Two-dimensional He₂³⁺ at a bond length of 0.5 in a trap: finding a lower bound with a short, complete proof

An electron moves in the xz plane around two fixed nuclei on the z axis: A, of charge 2, at z = −0.25, and B, of charge 2, at z = 0.25. Its distances are a from A, b from B and r from the origin. A harmonic trap of frequency 5 is centred on the origin. E is the ground-state energy. In atomic units, without the constant Coulomb energy between A and B,
  H = −∇²/2 + V, with V = −2/a − 2/b + 25r²/2.
A large variational calculation gives E ≈ −12.90635 (computed). The task is to prove a lower bound without a basis set.

Use the elliptic coordinates λ = 2(a + b) and μ = 2(a − b), and let p = λ² − μ², so that λ ≥ 1, −1 ≤ μ ≤ 1 and V = 25(−1 + λ² + μ²)/32 − 16λ/p. The lowest state is unique and has no nodes, so it is a function of λ and μ that is even in μ. With Δ = ∇²,
  |∇λ|² = 16(λ² − 1)/p, |∇μ|² = 16(1 − μ²)/p, ∇λ·∇μ = 0, Δλ = 16λ/p, Δμ = −16μ/p.

The local energy of φ = exp(−S) is
  W = Hφ/φ = V + ΔS/2 − |∇S|²/2.
For any state ψ of this form, integration by parts gives ⟨ψ|H − W|ψ⟩ = ∫|∇ψ − ψ∇φ/φ|²/2 ≥ 0, so E ≥ inf W (Barta's inequality). Here S must be finite inside the region. It may have cusps, but no kink across a line, which would add a delta function to W. To be checked by hand, the proof must be short, so allow at most 20 terms in the numerator of W minus a constant, as one fraction in λ and μ. Limits are for ε → 0⁺. Proved bounds are rounded outwards.

A beam search adds simple terms to S one at a time, within that limit, with constants sized from the variational calculation. At each step it keeps up to three forms of S, judged by their gap to the computed E and the length of the numerator, and in all it tries about 120. The steps below retrace the winning form, and show in hindsight that all but the last fall short of the final bound. Each new term is compared with others that are picked afterwards, from those that do clearly worse, or from the best few of those that are too long for the search.

Start with S = αλ, for which
  W = −8α²(λ² − 1)/p + 25(−1 + λ² + μ²)/32 + 8(α − 2)λ/p.
A search over simple configurations finds a few that bound inf W from above.
  At λ = 1, μ = 1 − ε (at B), εW tends to C₁ = 4α − 8, which must not be negative.
  At λ = 1.5, μ = 1 (on the axis, 0.13 from B), W is W₁ = −8α² + 48α/5 − 11163/640.
So inf W ≤ W₁ + 3C₁ = −8α² + 108α/5 − 26523/640 = −85959/3200 − (20α − 27)²/50. Whatever the coefficients, that is at most −26.

Some candidates for a term βf, with all the coefficients optimized (computed):
  f | terms in the numerator | best β | inf W
  1/(3 + μ) + 1/(3 − μ) | 22 | −4.3 | −15.1
  μ² | 6 | −0.40 | −14.2
  μ²/λ | 12 | −0.54 | −17.1
  λμ² | 9 | −0.48 | −17.5
The winning form has f = μ², for which Δf = 32(1 − 2μ²)/p, so that S = αλ + βμ² and
  W = 16β(1 − μ²)/p − 8α²(λ² − 1)/p + 25(−1 + λ² + μ²)/32 + 8(α − 2)λ/p − 16βμ²/p − 32β²μ²(1 − μ²)/p.
A search over simple configurations finds a few that bound inf W from above.
  At λ = 1, μ = 1 − ε (at B), εW tends to C₁ = 4α − 8β − 8, which must not be negative.
  At λ = 1.25, μ = 0.75 (0.13 from B), W is W₁ = −9α²/2 − 63β²/8 + 10α − 2β − 4895/256.
So inf W ≤ W₁ + C₁/2 = −9α²/2 − 63β²/8 + 12α − 6β − 5919/256 = −25049/1792 − (3α − 4)²/2 − (21β + 8)²/56. Whatever the coefficients, that is at most −13.9.

Some candidates for a term γf, with all the coefficients optimized (computed):
  f | terms in the numerator | best γ | inf W
  λμ² | 10 | no gain (meaning under about 1% of what is left to gain)
  ln(2 + μ) + ln(2 − μ) | 14 | −0.78 | −13.76
  1/(3 + λ + μ) + 1/(3 + λ − μ) | 49 | 1.9 | −13.66
  ln(1 + μ²) | 14 | −0.17 | −13.73
  λ² | 7 | 0.079 | −13.50
The winning form has f = λ², for which Δf = 32(2λ² − 1)/p, so that S = αλ + βμ² + γλ² and
  W = 16γ(λ² − 1)/p + 16β(1 − μ²)/p + 25(−1 + λ² + μ²)/32 + 8(α − 2)λ/p + 16γλ²/p − 16βμ²/p − 32β²μ²(1 − μ²)/p − 8(α + 2γλ)²(λ² − 1)/p.
A search over simple configurations finds a few that bound inf W from above.
  At λ = 1 + ε, μ = 1 (at B), εW tends to C₁ = 4α − 8β + 8γ − 8, which must not be negative.
  At λ = 1.25, μ = 0.75 (0.13 from B), W is W₁ = −9α²/2 − 45αγ/2 − 63β²/8 − 225γ²/8 + 10α − 2β + 34γ − 4895/256.
  At λ = 2, μ = 1 (on the axis, 0.25 from B), W is W₂ = −8α² − 64αγ − 128γ² + 16α/3 − 16β/3 + 112γ/3 − 181/24.
  At λ = 1, μ = 0.75 (between A and B, 0.063 from B), W is W₃ = −18β² + 128α/7 − 32β/7 + 256γ/7 − 129497/3584.
So inf W ≤ 14W₁/25 + 11W₂/50 + 11W₃/50 + 8C₁/25 = −107α²/25 − 667αγ/25 − 837β²/100 − 4391γ²/100 + 1268α/105 − 3076β/525 + 19876γ/525 − 2459629/107520, which is concave. Whatever the coefficients, that is at most −13.32.

Some candidates for a term δf, with all the coefficients optimized (computed):
  f | terms in the numerator | best δ | inf W
  μ²/λ | 15 | −0.0070 | −13.49
  μ⁴ | 9 | 0.031 | −12.98
  ln(0.5 + λ²μ²) | 23 | −0.0097 | −13.42
  λμ² | 12 | no gain
The winning form has f = μ⁴, for which Δf = 64(3μ² − 4μ⁴)/p, so that S = αλ + βμ² + γλ² + δμ⁴.
The optimum has α ≈ 1.10, β ≈ −0.431, γ ≈ 0.0818 and δ ≈ 0.0314. To leave room to round the coefficients, aim for E ≥ −12.99. No short proof of that is found, nor of E ≥ −13, so settle for E ≥ −13.05.

Round the coefficients to fractions one at a time, optimizing the rest again. Repeat with larger denominators, and keep the shortest proof found. With S = 1.105λ − 0.43μ² + 0.08λ² + 0.03μ⁴,
  p(V + 13.05) = −16λ + 12.26875λ² + 0.78125λ⁴ − 12.26875μ² − 0.78125μ⁴
  pΔS/2 = −1.28 + 8.84λ + 2.56λ² − 6.88 + 16.64μ² − 3.84μ⁴
  p|∇S|²/2 = 8(1.105 + 0.16λ)²(λ² − 1) + 8(1 − μ²)(0.12μ³ − 0.86μ)²
The variables separate, as p(W + 13.05) = F + G with
  F = 8.4882 − 4.3312λ + 5.26535λ² − 2.8288λ³ + 0.57645λ⁴
  G = −6.88 − 1.54555μ² + 2.94675μ⁴ − 1.7664μ⁶ + 0.1152μ⁸
Numerically, F is lowest near λ = 1.00, at 7.170, and G near μ = 0.64, at −7.137. As p > 0, it is enough to prove F ≥ 7.15 and G ≥ −7.15.
Clearing the denominators of F,
  N = 20000(F − 7.15) = 26764 − 86624λ + 105307λ² − 56576λ³ + 11529λ⁴
Put λ = 1 + v, with v ≥ 0. Then
  N = 400 + 378v + 4753v² − 10460v³ + 11529v⁴
Rounding each coefficient down gives N ≥ 10Q, where
  Q = 40 + 37v + 470v² − 1100v³ + 1100v⁴
    Its terms come closest to cancelling near v = 0.82, so try simple squares, including some that are small there, and choose among them by linear programming:
    = 28v²(4 − 5v)² + 40 + 37v + 22v² + 20v³ + 400v⁴
Clearing the denominators of G,
  M = 20000(7.15 + G) = 5400 − 30911μ² + 58935μ⁴ − 35328μ⁶ + 2304μ⁸
Using the symmetry, take 0 ≤ μ ≤ 1. Then rounding each coefficient down gives M ≥ 100R, where
  R = 54 − 310μ² + 589μ⁴ − 354μ⁶ + 23μ⁸ = 61(1 − μ²)(2 − 5μ²)²/5 + (1 − μ⁴)²(2 + 7μ²)/2 + 21(1 − μ²)⁵/5 + 3μ²/10 + μ⁸ + 7μ¹⁰/10
In the final forms, every term is a product of squares and of factors that are nonnegative in the allowed ranges, so W ≥ −13.05 everywhere, and E ≥ −13.05.